Spin conditions in density-matrix bounds: the pyrrolyl radical (C₄H₄N), (5e, 5o)

The model geometry is planar C2v, with these bond lengths in Å: C1–N, C4–N 1.33; C1–C2, C3–C4 1.44; C2–C3 1.36; C1–H1, C4–H4 1.07; C2–H2, C3–H3 1.07. Angles: N–C1–C2 111°, H1–C1–C2 127°, H2–C2–C1 126°. H is the Coulomb Hamiltonian of 5 electrons in the 5 natural orbitals of a ²A₂ CASSCF/cc-pVDZ solution, with 15 inner orbitals (9 a₁, 6 b₂) kept full. This finite model is defined by its integrals in double precision, and its lower bounds say nothing about the continuum.

Orbitals (C2v labels; main atomic weights):
1 (b₁): π(C–N, C–C); C2/C3 2p 51%, C1/C4 2p 33%
2 (b₁): π(C–N, C–C); N 2p 43%, C2/C3 2p 43%
3 (a₂): π(C1–C2, C3–C4); C1/C4 2p 82%, C2/C3 2p 17%
4 (b₁): π*(C–N); C1/C4 2p 53%, N 2p 41%
5 (a₂): π*(C2–C3); C2/C3 2p 83%, C1/C4 2p 16%

The determinant Φ with occupations |22100⟩ and unpaired spins up lies at −208.1975 hartree. E is H's lowest doublet eigenvalue, in millihartree (mEh) from there, and −E will be called the correlation energy. How much does each way of imposing the spin tighten the lower bound, and can the bounds order the doublet and the quartet of this H?

Energy bounds are rounded outwards (lower ones down, upper ones up). The gaps and percentages that follow come from the printed numbers.

⟨H⟩ is linear in the one- and two-electron density matrices (the moments), so its minimum under conditions that every state obeys is a lower bound, here certified in interval arithmetic. The minimizing moments are called the optimum. With annihilators a, occupations n = a†a and their total N, ⟨B†B⟩ ≥ 0 for any linear combination B of monomials aa (D), a†a† (Q) or a†a (G). For aaa (T1) or a†aa (T2), the three-electron terms cancel in ⟨B†B + BB†⟩ ≥ 0. T2′ is ⟨B†B + CC†⟩ ≥ 0, where C is of type a†aa and B adds single annihilators to it.

Full CI (36 ²A₂ functions) gives a state Ψ with the leading weights |22100⟩ 0.903, |21110⟩ 0.017, |12110⟩ 0.014, |20120⟩ 0.013, |11201⟩ 0.011, |11102⟩ 0.0092 and occupations 1.940, 1.900, 1.011, 0.083, 0.066. Ψ proves E ≤ −62.375 and is numerically exact, so a lower bound's gap to that is its own slack. The lowest quartet (⁴B₁, led by |21101⟩ 0.652, |12101⟩ 0.243) is at most 162.332 and the lowest sextet (⁶B₁, led by |11111⟩ 1.00) is at most 442.6.

With only ⟨X(N − 5)⟩ = 0, for X = 1 or a†a, every spin is admitted. ⟨X(S_z − 1/2)⟩ = 0 admits every S ≥ 1/2. ⟨S²⟩ = 3/4 can also be put on spin-averaged moments. One can also fix ⟨S²⟩ together with any S_z of the doublet. In the top component, S_z = 1/2, which is Ψ's and has 3 ↑ and 2 ↓ electrons, ⟨S₋S₊⟩ = 3/4 − 1/2×3/2 = 0, so ⟨XS₊⟩ = 0 as well.

Lower bounds on E, with gaps over the correlation energy:
imposed | moments | DQG | DQG+T1 | DQG+T1+T2′ | seconds | ⟨S²⟩ at DQG
no spin | 106 | −79.30 (27%) | −67.33 (7.9%) | −63.074 (1.1%) | 0.08/0.1/0.4 | 0.59
S², averaged | 106 | −77.86 (25%) | −66.83 (7.1%) | −63.070 (1.1%) | 0.09/0.1/0.4 | 0.75
S_z = 1/2 alone | 249 | −69.12 (11%) | −62.973 (0.96%) | −62.411 (0.058%) | 0.2/0.3/1.2 | 0.76
S², S_z = 1/2, S₊ | 249 | −68.81 (10%) | −62.864 (0.78%) | −62.404 (0.046%) | 0.2/0.3/1.2 | 0.75

The top component closes 58% of the averaged DQG gap.

With S_z = 1/2 alone, the DQG optimum breaks ⟨XS₊⟩ = 0 for X = a†₃↓a₃↑.
term of XS₊ | Ψ | that optimum
a†₁↑a†₃↓a₃↑a₁↓ | −0.004 | −0.008
a†₂↑a†₃↓a₃↑a₂↓ | −0.007 | −0.005
n₃↓ − n₃↑n₃↓ | 0.022 | 0.029
a†₃↓a†₄↑a₄↓a₃↑ | −0.011 | −0.009
a†₃↓a†₅↑a₅↓a₃↑ | 0.000 | −0.001
sum | 0.000 | 0.006

Even in the top component, the DQG optimum violates T1, for example on orbitals 1, 2 [π(C–N, C–C)], 3 [π(C1–C2, C3–C4)] and 5 [π*(C2–C3)]. Take B₁ = a₅↑a₃↑a₂↓ and B₂ = a₅↑a₃↑a₁↓ (braces are anticommutators).
rounded mean of | Ψ | DQG
{B₁†, B₁} = n₂↓n₃↑n₅↑ + (1−n₂↓)(1−n₃↑)(1−n₅↑) = 1 − n₂↓ − n₃↑ − n₅↑ + n₂↓n₃↑ + n₂↓n₅↑ + n₃↑n₅↑ | 0.0299 | 0.0202
{B₂†, B₂} = n₁↓n₃↑n₅↑ + (1−n₁↓)(1−n₃↑)(1−n₅↑) | 0.0271 | 0.0136
{B₁†, B₂} = [n₃↑n₅↑ − (1−n₃↑)(1−n₅↑)]a†₂↓a₁↓ = −(1 − n₃↑ − n₅↑)a†₂↓a₁↓ | 0.0273 | 0.0202
In the last column the cross term's size exceeds the Cauchy–Schwarz limit √(0.0202×0.0136) = 0.0166. For B = B₁ − B₂, ⟨B†B + BB†⟩ = 0.0202 + 0.0136 − 2×0.0202 = −0.0066, against 0.0024 in Ψ. Alone, this 2×2 block gives E ≥ −68.75, closing 0.9% of the gap.

There too, the DQG optimum violates T2, for example on orbitals 1, 2 [π(C–N, C–C)], 4 [π*(C–N)] and 5 [π*(C2–C3)]. Take B₁ = a†₄↑a₅↑a₂↓ and B₂ = a†₄↑a₅↑a₁↓.
rounded mean of | Ψ | DQG
{B₁†, B₁} = n₂↓(1−n₄↑)n₅↑ + (1−n₂↓)n₄↑(1−n₅↑) = n₄↑ − n₂↓n₄↑ + n₂↓n₅↑ − n₄↑n₅↑ | 0.047 | 0.034
{B₂†, B₂} = n₁↓(1−n₄↑)n₅↑ + (1−n₁↓)n₄↑(1−n₅↑) | 0.033 | 0.017
{B₁†, B₂} = [(1−n₄↑)n₅↑ − n₄↑(1−n₅↑)]a†₂↓a₁↓ = −(n₄↑ − n₅↑)a†₂↓a₁↓ | 0.037 | 0.030
In the last column the cross term's size exceeds the Cauchy–Schwarz limit √(0.034×0.017) = 0.024. For B = B₁ − B₂, ⟨B†B + BB†⟩ = 0.034 + 0.017 − 2×0.030 = −0.009, against 0.006 in Ψ. Alone, this 2×2 block gives E ≥ −68.73, closing 1.2% of the gap.

With averaged moments, the DQG optimum violates T1, for example on orbitals 2 [π(C–N, C–C)], 3 [π(C1–C2, C3–C4)], 4 [π*(C–N)] and 5 [π*(C2–C3)]. Take B₁ = a₅↓a₄↑a₂↑, B₂ = a₄↑a₃↓a₂↑ and B₃ = a₄↑a₃↑a₂↓.
rounded mean of | averaged Ψ | DQG
{B₁†, B₁} = n₂↑n₄↑n₅↓ + (1−n₂↑)(1−n₄↑)(1−n₅↓) = 1 − n₂↑ − n₄↑ − n₅↓ + n₂↑n₄↑ + n₂↑n₅↓ + n₄↑n₅↓ | 0.014 | 0.023
{B₂†, B₂} = n₂↑n₃↓n₄↑ + (1−n₂↑)(1−n₃↓)(1−n₄↑) | 0.027 | 0.011
{B₃†, B₃} = n₂↓n₃↑n₄↑ + (1−n₂↓)(1−n₃↑)(1−n₄↑) | 0.014 | 0.005
{B₁†, B₂} = −[n₂↑n₄↑ − (1−n₂↑)(1−n₄↑)]a†₅↓a₃↓ = (1 − n₂↑ − n₄↑)a†₅↓a₃↓ | −0.010 | −0.017
{B₁†, B₃} = −[n₄↑ + (1−n₄↑)]a†₂↑a†₅↓a₃↑a₂↓ = −a†₂↑a†₅↓a₃↑a₂↓ | 0.005 | 0.010
{B₂†, B₃} = [n₄↑ + (1−n₄↑)]a†₂↑a†₃↓a₃↑a₂↓ = a†₂↑a†₃↓a₃↑a₂↓ | −0.007 | 0.012
For B = B₁ + B₂ − B₃, the last column gives ⟨B†B + BB†⟩ = 0.023 + 0.011 + 0.005 − 2×0.017 − 2×0.010 − 2×0.012 = −0.039, against 0.039 in the averaged Ψ.

The quartet is bounded with averaged moments and ⟨S²⟩ = 15/4. With the top component's bounds and the two trial energies, that encloses its height above the doublet.
conditions | quartet ≥ | at least | at most
DQG | 111.9 | 111.9 − (−62.375) = 174.275 | 162.332 − (−68.81) = 231.142
DQG+T1 | 123.6 | 123.6 − (−62.375) = 185.975 | 162.332 − (−62.864) = 225.196
DQG+T1+T2′ | 124.1 | 124.1 − (−62.375) = 186.475 | 162.332 − (−62.404) = 224.736
DQG proves that the doublet is the lower of the two in these orbitals, and the last rung pins the splitting to a width of 38.261, or 17% of the trial energies' difference.